Ground-state bootstrap of three planar rotors with chiral coupling

The angles φⱼ have period 2π, and nⱼ = −i ∂/∂φⱼ has no cut-off. H = n₁² + 0.5n₂² + n₃² + V, with
  V = −cos φ₁ − cos φ₂ − cos φ₃ + 0.5 sin(φ₁ − φ₂) + 0.5 sin(φ₂ − φ₃).
Bound the ground energy E₀ on both sides.

Bounds, including derived ones, are rounded outwards (lower ones down, upper ones up). Gaps and growth factors come from the printed numbers.

The ground state is invariant under (φ₁, φ₂, φ₃) → (−φ₃, −φ₂, −φ₁). For an angle θ, write i[H, θ] = 2κm with [θ, m] = i, and V′ = i[m, V]. The stationarity of m sin tθ is the recursion 2κt⟨m cos tθ m⟩ = ⟨V′ sin tθ⟩ − ½κt³⟨cos tθ⟩. For instance, at t = 1:
  θ = φ₁: κ = 1, m = n₁, V′ = sin φ₁ + 0.5 cos(φ₁ − φ₂)
    ⟨m cos θ m⟩ = 0.25 − 0.25⟨cos φ₁⟩ + 0.125⟨sin φ₂⟩ − 0.25⟨cos 2φ₁⟩ + 0.125⟨sin(2φ₁ − φ₂)⟩
  θ = φ₁ − φ₂: κ = 1.5, m = (2n₁ − n₂)/3, V′ = (4 sin φ₁ − 2 sin φ₂ + 3 cos(φ₁ − φ₂) − cos(φ₂ − φ₃))/6
    ⟨m cos θ m⟩ = (2⟨cos φ₁⟩ + 4⟨cos φ₂⟩ − ⟨sin(φ₁ − φ₃)⟩ − 9⟨cos(φ₁ − φ₂)⟩ − 4⟨cos(2φ₁ − φ₂)⟩ − 2⟨cos(φ₁ − 2φ₂)⟩ + 3⟨sin(2φ₁ − 2φ₂)⟩ − ⟨sin(φ₁ − 2φ₂ + φ₃)⟩)/36
  θ = φ₂: κ = 0.5, m = n₂, V′ = sin φ₂ − 0.5 cos(φ₁ − φ₂) + 0.5 cos(φ₂ − φ₃)
    ⟨m cos θ m⟩ = 0.5 − 0.25⟨sin φ₁⟩ − 0.25⟨cos φ₂⟩ + 0.25⟨sin φ₃⟩ − 0.5⟨cos 2φ₂⟩ + 0.25⟨sin(φ₁ − 2φ₂)⟩ + 0.25⟨sin(2φ₂ − φ₃)⟩

For a real periodic F, H is the local energy ε = (H exp F)/exp F plus a positive form in the operators ∂ⱼ − ∂ⱼF. Take
  F = 0.5 cos φ₁ + 0.6 cos φ₂ + 0.5 cos φ₃ − 0.2 sin(φ₁ − φ₂) − 0.2 sin(φ₂ − φ₃)
  ∂₁F = −0.5 sin φ₁ − 0.2 cos(φ₁ − φ₂)
  ∂₂F = −0.6 sin φ₂ + 0.2 cos(φ₁ − φ₂) − 0.2 cos(φ₂ − φ₃)
  ∂₃F = −0.5 sin φ₃ + 0.2 cos(φ₂ − φ₃)
  ε = −0.4 − 0.5 cos φ₁ + 0.06 sin φ₁ − 0.7 cos φ₂ − 0.5 cos φ₃ − 0.06 sin φ₃ + 0.125 cos 2φ₁ + 0.02 cos(φ₁ − φ₃) + 0.2 sin(φ₁ − φ₂) + 0.09 cos 2φ₂ + 0.2 sin(φ₂ − φ₃) + 0.125 cos 2φ₃ − 0.1 sin(2φ₁ − φ₂) − 0.06 sin(φ₁ − 2φ₂) − 0.06 sin(2φ₂ − φ₃) − 0.1 sin(φ₂ − 2φ₃) − 0.03 cos(2φ₁ − 2φ₂) + 0.02 cos(φ₁ − 2φ₂ + φ₃) − 0.03 cos(2φ₂ − 2φ₃)
A sum of squares proves ε ≥ −1.81, so E₀ ≥ −1.81.

At level L, an operator O combines products of up to L of V's exponentials, and of up to L − 1 with one nⱼ. Every state has ⟨O†O⟩ ≥ 0, and the ground state is stationary and has ⟨O†[H, O]⟩ ≥ 0 too. The least and greatest ⟨H⟩ that they allow bound E₀, by exactly checked semidefinite duals. The gap is from the lower bound to the best trial energy, relative to the energy gained from V, −E₀ ≈ 1.40.

L | operators | lower, from ⟨O†O⟩ alone | lower | upper | gap | seconds
1 | 14 | −1.63 | −1.55 | none | 0.11 | 0.07
2 | 78 | −1.419 | −1.3994 | −0.88 | 0.0015 | 13

Trial states give E₀ ≤ −1.378 (a product state) and E₀ ≤ −1.3973 (all |nⱼ| ≤ 9). With constraints left out at level 2:

restriction | lower | distance from the best trial energy grows by
⟨O†[H, O]⟩ ≥ 0 only at level 1, stationarity kept | −1.417 | ×9.4
no new operator uses φ₁ − φ₂ or φ₂ − φ₃ | −1.4043 | ×3.3
no new operator uses φ₂ | −1.410 | ×6.0

The constraints bound other means too. The last two columns are uncertified.

mean of | certified at level 2, with ⟨H⟩ ≤ the trial energy | an optimum of ⟨O†O⟩ ≥ 0 at level 1 | product state
sin(φ₁ − φ₂) | [−0.2128, −0.2071] | −0.21 | −0.17
cos φ₁ | [0.569, 0.594] | 0.61 | 0.59
cos φ₂ | [0.751, 0.767] | 0.77 | 0.77
n₁² | [0.238, 0.265] | 0.20 | 0.25

O = −0.1 cos φ₁ − sin φ₂ + 0.1 cos φ₃ has zero mean, ⟨O[H, O]⟩ ≤ 0.346 and ⟨O²⟩ ≥ 0.339, so E₁ − E₀ ≤ 1.021 (diagonalization gives 0.894). Second-order perturbation theory gives −2.167, which is provably too low. The harmonic approximation min V + ½Σω, with min V ≈ −3.236 and ω ≈ 1.12, 1.50, 1.56, gives −1.146, which is provably too high.